Landau levels with both Rashba and Dresselhaus coupling

An electron in the continuum plane has H = ½π² + 0.2(σ_xπ_y − σ_yπ_x) + 0.1(σ_xπ_x − σ_yπ_y) − 0.25σ_z, with π = p + ½(−y, x) for a field B = 1, Pauli matrices σ and ħ = m = e = 1. With n the Landau index, the parity (−1)ⁿσ_z is conserved. Enclose E, the second Landau level of parity −1.

Bounds, including intermediate ones, are rounded outwards (lower ones down, upper ones up). Relative gaps and percentages come from the printed numbers.

The state (n, σ_z) has energy (n + ½) − 0.25σ_z. The Rashba term joins (n, ↑) to (n + 1, ↓), with the squared element 2·1·0.2²(n + 1) = 0.08(n + 1). The Dresselhaus term joins (n, ↓) to (n + 1, ↑), with 0.02(n + 1). The sector is a chain with energies aᵢ and bonds bᵢ from i to i + 1:
i | n, spin | aᵢ | bᵢ²
0 | 0, ↓ | 0.75 | 0.02
1 | 1, ↑ | 1.25 | 0.16
2 | 2, ↓ | 2.75 | 0.06
3 | 3, ↑ | 3.25 | 0.32
4 | 4, ↓ | 4.75 | 0.1
5 | 5, ↑ | 5.25 | 0.48
6 | 6, ↓ | 6.75 | 0.14
7 | 7, ↑ | 7.25 | 0.64

Cutting the chain gives upper bounds. For lower bounds, Cauchy–Schwarz trades each bond b of the tail for shifts −w and −b²/w of its two sites. If the tail then stays above ε, there are at most as many levels below ε as negative pivots dᵢ = aᵢ − ε − bᵢ²/dᵢ₊₁.

Keep 3 sites, with w alternating between 0.031 and 0.091 from b₂ on. Site 3 becomes 3.25 − 0.091 − 0.06/0.031 ≥ 1.2235, and site 4 becomes 4.75 − 0.031 − 0.32/0.091 ≥ 1.2025. Every two sites these rise by 0.71 and 0.24. At ε = 1.1906:
  d₂ = 1.5594 − 0.031 ≈ 1.5284
  d₁ = 0.0594 − 0.16/1.5284 ≈ −0.0452846
  d₀ = −0.4406 + 0.02/0.0452846 ≈ 0.0011
With one negative pivot, E ≥ 1.1906. The plain cut at ε = 1.1925 has
  d₂ = 1.5575
  d₁ = 0.0575 − 0.16/1.5575 ≈ −0.0452287
  d₀ = −0.4425 + 0.02/0.0452287 ≈ −0.00030
With two negative pivots, E ≤ 1.1925.

Keep 6 sites, with w alternating between 0.087 and 0.024 from b₅ on. Site 6 becomes 6.75 − 0.024 − 0.48/0.087 ≥ 1.208758620, and site 7 becomes 7.25 − 0.087 − 0.14/0.024 ≥ 1.329666666. Every two sites these rise by 0.16 and 0.33. At ε = 1.190722799:
  d₅ = 4.059277201 − 0.087 ≈ 3.9723
  d₄ = 3.559277201 − 0.1/3.9723 ≈ 3.534103
  d₃ = 2.059277201 − 0.32/3.534103 ≈ 1.9687309
  d₂ = 1.559277201 − 0.06/1.9687309 ≈ 1.528800715
  d₁ = 0.059277201 − 0.16/1.528800715 ≈ −0.0453799976
  d₀ = −0.440722799 + 0.02/0.0453799976 ≈ 0.0000000097
With one negative pivot, E ≥ 1.190722799. The plain cut at ε = 1.190722813 has
  d₅ = 4.059277187
  d₄ = 3.559277187 − 0.1/4.059277 ≈ 3.53464226
  d₃ = 2.059277187 − 0.32/3.53464226 ≈ 1.968744687
  d₂ = 1.559277187 − 0.06/1.968744687 ≈ 1.52880091428
  d₁ = 0.059277187 − 0.16/1.52880091428 ≈ −0.045379997925
  d₀ = −0.440722813 + 0.02/0.045379997925 ≈ −0.0000000075
With two negative pivots, E ≤ 1.190722813.

In exact arithmetic, with gaps relative to the cyclotron energy 1:
sites | first w | lower | upper | relative gap | seconds
2 | 0.11 | 1.18 | 1.29 | 0.11 | 0.03
3 | 0.031 | 1.1906 | 1.1925 | 0.0019 | 0.04
4 | 0.091 | 1.190722 | 1.190801 | 7.9e-5 | 0.04
5 | 0.026 | 1.19072278 | 1.19072338 | 6.0e-7 | 0.04
6 | 0.087 | 1.190722799 | 1.190722813 | 1.4e-8 | 0.04

The eigenstate's weights on sites 0 to 5 are about 0.08782, 0.85287, 0.05838, 9.0e-4, 2.3e-5 and 1.5e-7 (uncertified). They give ⟨σ_z⟩ ≈ 0.708. Second-order perturbation theory from site 1 gives 1.25 + 0.02/0.5 − 0.16/1.5 ≈ 1.18333, which is below the best lower bound by 0.74% of 1.

The first three levels of each parity:
parity | level | lower | upper
+1 | 1 | 0.19778 | 0.19779
+1 | 2 | 1.70972 | 1.70973
+1 | 3 | 2.19168 | 2.19169
−1 | 1 | 0.70688 | 0.70689
−1 | 2 | 1.19072 | 1.19073
−1 | 3 | 2.70501 | 2.70502
The ground level has parity +1, and the first gap lies between 0.50909 and 0.50911, against 0.5 without spin–orbit coupling.